Choosing moments to bound the energy of [6]radialene in the Hubbard model

The molecule is C₁₂H₁₂, with the SMILES C=C1C(=C)C(=C)C(=C)C(=C)C1=C. Its 12 carbons, numbered in that order, have one π orbital each, and the 12 bonds are 1–2–3–4, 5–6, 7–8, 9–10, 11–12, 2–11, 3–5, 5–7, 7–9 and 9–11. The Hamiltonian is H = −Σ tᵢⱼhᵢⱼ + U Σ nᵢ↑nᵢ↓, where hᵢⱼ = Σσ (c†ᵢσ cⱼσ + h.c.) hops along a bond. The hopping tᵢⱼ is 0.9 on 2–3, 2–11, 3–5, 5–7, 7–9 and 9–11, and 1.1 on the other bonds, with U = 1.5.

E₀ is the lowest energy of this finite lattice model with 12 π electrons. Which of 11 families of constraints raise a lower bound on it most cheaply?

Bounds are rounded outwards (lower ones down, upper ones up), and in the table of candidates, shares between 1.5% and 2% are rounded down. Unless stated otherwise, gaps and percentages come from the printed numbers.

The Hückel levels are ±2.321, ±1.638 (twice), ±0.738 (twice) and ±0.521, so 12 free electrons close a shell below a gap of 1.042, at a total of −15.19. With the interaction, the best determinant found gives E₀ ≤ −10.6929, and a Lanczos vector of spin 0 over 853,776 determinants gives E₀ ≤ −11.2921. Their difference, 0.5992, serves as the correlation energy.

A ground state makes the matrix ⟨A†B⟩ positive semidefinite for A, B in any list of operators, and has ⟨A†(Σnᵢ − 12)⟩ = 0, so the least ⟨H⟩ under these conditions is a lower bound. The first list has 1, cᵢσ, nᵢ, nᵢ↑nᵢ↓, cᵢ↑cᵢ↓, the spins Sᵢ and their adjoints. Averaging over spin rotations, particle–hole conjugation and the 12 permutations of the atoms that preserve H leaves 48 unknown moments, and the bound is −15.1930, which up to rounding is no better than dropping the interaction. No state has the optimal moments found. They make atom 2 empty, single and double with probabilities p₀ = 0.000, p₁ = 1.000 and p₂ = 0.000, for which Cauchy–Schwarz limits √(⟨h₁₂⟩² + ⟨h₂₃⟩² + ⟨h₂,₁₁⟩²) to √(8p₁)(√p₀ + √p₂) = 0.00, yet they have √(1.750² + 0.675² + 0.675²) = 1.99.

At atom 2 the equations of motion are
  [c₂↑, H] = −1.1c₁↑ − 0.9c₃↑ − 0.9c₁₁↑ + 1.5n₂↓c₂↑,
  [n₂↓c₂↑, H] = 1.5n₂↓c₂↑ − 1.1(n₂↓c₁↑ − S⁻₂c₁↓ + c†₁↓c₂↑c₂↓) − 0.9(n₂↓c₃↑ − S⁻₂c₃↓ + c†₃↓c₂↑c₂↓) − 0.9(n₂↓c₁₁↑ − S⁻₂c₁₁↓ + c†₁₁↓c₂↑c₂↓).
They suggest some of these 11 candidates, each taken together with adjoints, spin-rotated images and i ↔ j:
- Hubbard operators: nᵢ↓cᵢ↑ on the 12 atoms
- bond hops: c†ᵢσ cⱼσ′ on the 12 bonds
- spin-dressed electrons: Sᶻᵢcⱼ↑ + S⁻ᵢcⱼ↓ on the 12 bonds
- charge-dressed electrons: nᵢcⱼ↑ on the 12 bonds
- pair-dressed holes: c†ⱼ↓cᵢ↑cᵢ↓ on the 12 bonds
- assisted hops: Σσ (nᵢ,−σ − ½)c†ᵢσ cⱼσ on the 12 bonds
- spin-dressed Hubbard operators: Sᶻᵢ(nⱼ↓ − ½)cⱼ↑ + S⁻ᵢ(nⱼ↑ − ½)cⱼ↓ on the 12 bonds
- distant spin dressings: Sᶻᵢcₖ↑ + S⁻ᵢcₖ↓ on the 18 pairs i, k two bonds apart
- distant charge dressings: nᵢcₖ↑ on the 18 pairs i, k two bonds apart
- three-site operators: the spin-½ parts of c†cc, one factor per atom, on the 18 connected triples
- four-site density matrices: ρ ⪰ 0 on the 30 connected sets of four

Each round tries every candidate left. The table gives the share of the remaining gap that it closes, and in brackets the moments that it adds. Of those that close at least 2% and a third of the round's largest share, the best per added moment is kept. A row ends when its family is kept. We stop after six rounds. Figures for sets whose bounds aren't printed use unrounded values.

candidate | round 1 | round 2 | round 3 | round 4 | round 5 | round 6
Hubbard operators | 94% (12)
bond hops | 83% (45) | 0% (45) | 18% (43) | 1% (43) | 3% (40) | 14% (12)
spin-dressed electrons | 0% (27) | 67% (36)
charge-dressed electrons | 69% (27) | 30% (36) | 28% (53) | 14% (70) | 5% (92) | 29% (142)
pair-dressed holes | 66% (24) | 15% (35) | 19% (55) | 9% (72) | 2% (94) | 12% (146)
assisted hops | 52% (79) | 0% (77) | 0% (77) | 1.8% (74) | 0% (74) | 9% (64)
spin-dressed Hubbard operators | 0% (30) | 32% (36) | 48% (52)
distant spin dressings | 0% (46) | 40% (61) | 57% (91) | 45% (116)
distant charge dressings | 0% (46) | 13% (61) | 1.9% (90) | 1% (112) | 1% (166) | 11% (223)
three-site operators | 0% (248) | 21% (287) | 51% (364) | 29% (447) | 29% (546)
four-site density matrices | 97% (1076) | 66% (1068) | 54% (1046) | 35% (1017) | 16% (977) | 37% (862)

round | added | moments | largest block | seconds for the kept set | E₀ ≥ | gap/correlation energy
1 | Hubbard operators | 60 | 8 | 0.06 | −11.5234 | 39%
2 | spin-dressed electrons | 96 | 15 | 0.1 | −11.3686 | 13%
3 | spin-dressed Hubbard operators | 148 | 22 | 0.2 | −11.3318 | 6.6%
4 | distant spin dressings | 264 | 31 | 0.3 | −11.3140 | 3.7%
5 | three-site operators | 810 | 58 | 4.4 | −11.3077 | 2.6%
6 | bond hops | 822 | 58 | 4.5 | −11.3055 | 2.2%

The spin-dressed electrons work together with the Hubbard operators: they raise the bound by under 0.001 in round 1, but by 0.1548 in round 2. Once the Hubbard operators are in, the gain from four-site density matrices falls from 3.787 to 0.153. Leaving one family out of the final set multiplies its gap by 8.3 (Hubbard operators), 2.2 (spin-dressed electrons), 1.44 (spin-dressed Hubbard operators), 1.86 (distant spin dressings), 1.58 (three-site operators) and 1.16 (bond hops).

Here are some uncertified moments of the optima found, beside the symmetry-averaged trial state's. Spin correlations are left out where the energy needn't fix them yet.

moment | round 1 | round 2 | round 6 | trial state
⟨n₁↑n₁↓⟩ | 0.144 | 0.162 | 0.171 | 0.173
⟨n₂↑n₂↓⟩ | 0.181 | 0.191 | 0.195 | 0.195
⟨h₁₂⟩ | 1.616 | 1.652 | 1.672 | 1.682
⟨h₂₃⟩ | 0.701 | 0.675 | 0.659 | 0.650
⟨S₁·S₂⟩ | – | −0.386 | −0.382 | −0.385
⟨S₂·S₃⟩ | – | −0.095 | −0.057 | −0.055

With the multipliers checked in interval arithmetic, the families kept give −11.3055 ≤ E₀ ≤ −11.2921. For other values of U, here is the bracket with the first list and Hubbard operators, and the share of it that one more family closes.

U | 1 | 2 | 4 | 8 | 16
E₀ ≤ | −12.461 | −10.247 | −7.149 | −4.146 | −2.170
E₀ ≥ | −12.575 | −10.614 | −7.962 | −5.132 | −2.878
bond hops | 0% | 0% | 1% | 4% | 2%
spin-dressed electrons | 68% | 66% | 63% | 63% | 66%
charge-dressed electrons | 34% | 27% | 23% | 23% | 19%
pair-dressed holes | 18% | 14% | 9% | 6% | 3%
assisted hops | 0% | 0% | 0% | 0% | 0%
spin-dressed Hubbard operators | 33% | 31% | 33% | 53% | 68%
distant spin dressings | 40% | 39% | 34% | 24% | 13%
distant charge dressings | 15% | 10% | 5% | 1% | 0.2%
three-site operators | 23% | 20% | 16% | 11% | 6%
four-site density matrices | 61% | 70% | 80% | 89% | 95%